Temple's inequality for the Bose–Hubbard model on a star with three arms

The bonds ⟨ij⟩ are 1–2, 1–3, 1–4. N bosons have H = −Σ t(bᵢ†bⱼ + bⱼ†bᵢ) + Σ U nᵢ(nᵢ − 1)/2. Enclose the lowest eigenvalue E₀ for
  (a) N = 3; t = 1; U = 1
  (b) N = 3; t = 1; U = 20
  (c) N = 3; t = 1; U = 6

Bounds on energies and overlaps are rounded outwards (lower ones down, upper ones up). Percentages come from the rounded numbers as printed.

(a) Use the symmetric wavefunction ψ of the N positions, labelled by the sites' occupations. A hop from a site with n bosons then carries a factor n. No off-diagonal element is positive, so by Perron–Frobenius some ground state is nonnegative and has every symmetry. Up to the site permutations (2 3 4) and (2 3), the amplitudes (with their weights) are ψ₁ on 3000 (1), ψ₂ on 2100 (9), ψ₃ on 1200 (9), ψ₄ on 1110 (18), ψ₅ on 0300 (3), ψ₆ on 0210 (18), ψ₇ on 0111 (6). The weight w counts the configurations that share an amplitude, times N!/Π nᵢ!. H is symmetric for the squared norm Σ wψ², and ⟨H⟩ = Σ wψ(Hψ)/Σ wψ². On the amplitudes, H acts as
  (Hψ)₁ = 3ψ₁ − 9ψ₂
  (Hψ)₂ = −ψ₁ + ψ₂ − 2ψ₃ − 4ψ₄
  (Hψ)₃ = −2ψ₂ + ψ₃ − ψ₅ − 2ψ₆
  (Hψ)₄ = −2ψ₂ − 2ψ₆ − ψ₇
  (Hψ)₅ = −3ψ₃ + 3ψ₅
  (Hψ)₆ = −ψ₃ − 2ψ₄ + ψ₆
  (Hψ)₇ = −3ψ₄

Delete row and column 4. What is left maps (5, 3, 3, 2, 1, 1) to (−12, −8, −7, −3, −2, 0), so none of its levels is below the smallest entry-by-entry ratio of the second vector to the first (Barta). By interlacing, the second level of these equations is at least β = −8/3. Then ⟨(H − E₀)(H − β)⟩ ≥ 0 gives E₀ ≥ ⟨H⟩ − σ²/(β − ⟨H⟩), for a state of variance σ² with ⟨H⟩ < β (Temple), while E₀ ≤ ⟨H⟩.

ψ = (4, 3, 2, 2, 1, 1, 1) has Hψ = (−15, −13, −7, −9, −3, −5, −6), and
  ⟨ψ|ψ⟩ = 16 + 81 + 36 + 72 + 3 + 18 + 6 = 232
  ⟨ψ|Hψ⟩ = −60 − 351 − 126 − 324 − 9 − 90 − 36 = −996
  ⟨Hψ|Hψ⟩ = 225 + 1521 + 441 + 1458 + 27 + 450 + 216 = 4338
So ⟨H⟩ = −996/232 = −249/58 ≤ −4.2931 and σ² = 4338/232 − (996/232)² ≈ 0.2675. In terms of the three sums, Temple's bound is (β⟨ψ|Hψ⟩ − ⟨Hψ|Hψ⟩)/(β⟨ψ|ψ⟩ − ⟨ψ|Hψ⟩), so E₀ ≥ [−(8/3)·(−996) − 4338]/[−(8/3)·232 + 996] = −2523/566 ≥ −4.4576.

ψ = (16, 13, 7, 10, 3, 5, 7) has Hψ = (−69, −57, −32, −43, −12, −22, −30), and
  ⟨ψ|ψ⟩ = 256 + 1521 + 441 + 1800 + 27 + 450 + 294 = 4789
  ⟨ψ|Hψ⟩ = −1104 − 6669 − 2016 − 7740 − 108 − 1980 − 1260 = −20877
  ⟨Hψ|Hψ⟩ = 4761 + 29241 + 9216 + 33282 + 432 + 8712 + 5400 = 91044
So ⟨H⟩ = −20877/4789 ≤ −4.3593 and σ² = 91044/4789 − (20877/4789)² ≈ 0.0070. Then E₀ ≥ [−(8/3)·(−20877) − 91044]/[−(8/3)·4789 + 20877] ≥ −4.3636. This state's squared overlap with the ground state is at least (β − ⟨H⟩)/(β − E₀) (Eckart), and so by the lower bound at least 0.997.

Hence −4.3636 ≤ E₀ ≤ −4.3593, a gap of 0.099% of the trial energy's depth below the best unsymmetrized configuration (at 0). Numerically (uncertified) E₀ ≈ −4.36078, so the lower bound has 66% of the slack.

(b) Now
  (Hψ)₁ = 60ψ₁ − 9ψ₂
  (Hψ)₂ = −ψ₁ + 20ψ₂ − 2ψ₃ − 4ψ₄
  (Hψ)₃ = −2ψ₂ + 20ψ₃ − ψ₅ − 2ψ₆
  (Hψ)₄ = −2ψ₂ − 2ψ₆ − ψ₇
  (Hψ)₅ = −3ψ₃ + 60ψ₅
  (Hψ)₆ = −ψ₃ − 2ψ₄ + 20ψ₆
  (Hψ)₇ = −3ψ₄

Delete row and column 4. What is left maps (1, 1, 1, 1, 1, 1) to (51, 17, 15, 57, 19, 0), so β = 0.

ψ = (0, 1, 0, 3, 0, 0, 4) has Hψ = (−9, 8, −2, −6, 0, −6, −9), and
  ⟨ψ|ψ⟩ = 9 + 162 + 96 = 267
  ⟨ψ|Hψ⟩ = 72 − 324 − 216 = −468
  ⟨Hψ|Hψ⟩ = 81 + 576 + 36 + 648 + 648 + 486 = 2475
So ⟨H⟩ = −468/267 = −156/89 ≤ −1.7528 and σ² = 2475/267 − (468/267)² ≈ 6.1973. Then E₀ ≥ [−2475]/[468] = −275/52 ≥ −5.2885.

ψ = (0, 2, 0, 11, 0, 1, 16) has Hψ = (−18, −4, −6, −22, 0, −2, −33), and
  ⟨ψ|ψ⟩ = 36 + 2178 + 18 + 1536 = 3768
  ⟨ψ|Hψ⟩ = −72 − 4356 − 36 − 3168 = −7632
  ⟨Hψ|Hψ⟩ = 324 + 144 + 324 + 8712 + 72 + 6534 = 16110
So ⟨H⟩ = −7632/3768 = −318/157 ≤ −2.0254 and σ² = 16110/3768 − (7632/3768)² ≈ 0.1729. Then E₀ ≥ [−16110]/[7632] = −895/424 ≥ −2.1109. This state's squared overlap with the ground state is at least 0.959.

Hence −2.1109 ≤ E₀ ≤ −2.0254, a gap of 4.2% of the trial energy's depth below the best unsymmetrized configuration (at 0). Numerically E₀ ≈ −2.0311, so the lower bound has 93% of the slack.

(c) Now
  (Hψ)₁ = 18ψ₁ − 9ψ₂
  (Hψ)₂ = −ψ₁ + 6ψ₂ − 2ψ₃ − 4ψ₄
  (Hψ)₃ = −2ψ₂ + 6ψ₃ − ψ₅ − 2ψ₆
  (Hψ)₄ = −2ψ₂ − 2ψ₆ − ψ₇
  (Hψ)₅ = −3ψ₃ + 18ψ₅
  (Hψ)₆ = −ψ₃ − 2ψ₄ + 6ψ₆
  (Hψ)₇ = −3ψ₄

Delete row and column 4. What is left maps (1, 1, 1, 1, 1, 1) to (9, 3, 1, 15, 5, 0), so β = 0.

ψ = (1, 2, 1, 4, 0, 1, 4) has Hψ = (0, −7, 0, −10, −3, −3, −12), and
  ⟨ψ|ψ⟩ = 1 + 36 + 9 + 288 + 18 + 96 = 448
  ⟨ψ|Hψ⟩ = −126 − 720 − 54 − 288 = −1188
  ⟨Hψ|Hψ⟩ = 441 + 1800 + 27 + 162 + 864 = 3294
So ⟨H⟩ = −1188/448 = −297/112 ≤ −2.6517 and σ² = 3294/448 − (1188/448)² ≈ 0.3207. Then E₀ ≥ [−3294]/[1188] = −61/22 ≥ −2.7728.

ψ = (3, 6, 2, 12, 0, 3, 13) has Hψ = (0, −19, −6, −31, −6, −8, −36), and
  ⟨ψ|ψ⟩ = 9 + 324 + 36 + 2592 + 162 + 1014 = 4137
  ⟨ψ|Hψ⟩ = −1026 − 108 − 6696 − 432 − 2808 = −11070
  ⟨Hψ|Hψ⟩ = 3249 + 324 + 17298 + 108 + 1152 + 7776 = 29907
So ⟨H⟩ = −11070/4137 = −3690/1379 ≤ −2.6758 and σ² = 29907/4137 − (11070/4137)² ≈ 0.0690. Then E₀ ≥ [−29907]/[11070] = −3323/1230 ≥ −2.7017. This state's squared overlap with the ground state is at least 0.990.

Hence −2.7017 ≤ E₀ ≤ −2.6758, a gap of 0.97% of the trial energy's depth below the best unsymmetrized configuration (at 0). Numerically E₀ ≈ −2.6809, so the lower bound has 80% of the slack.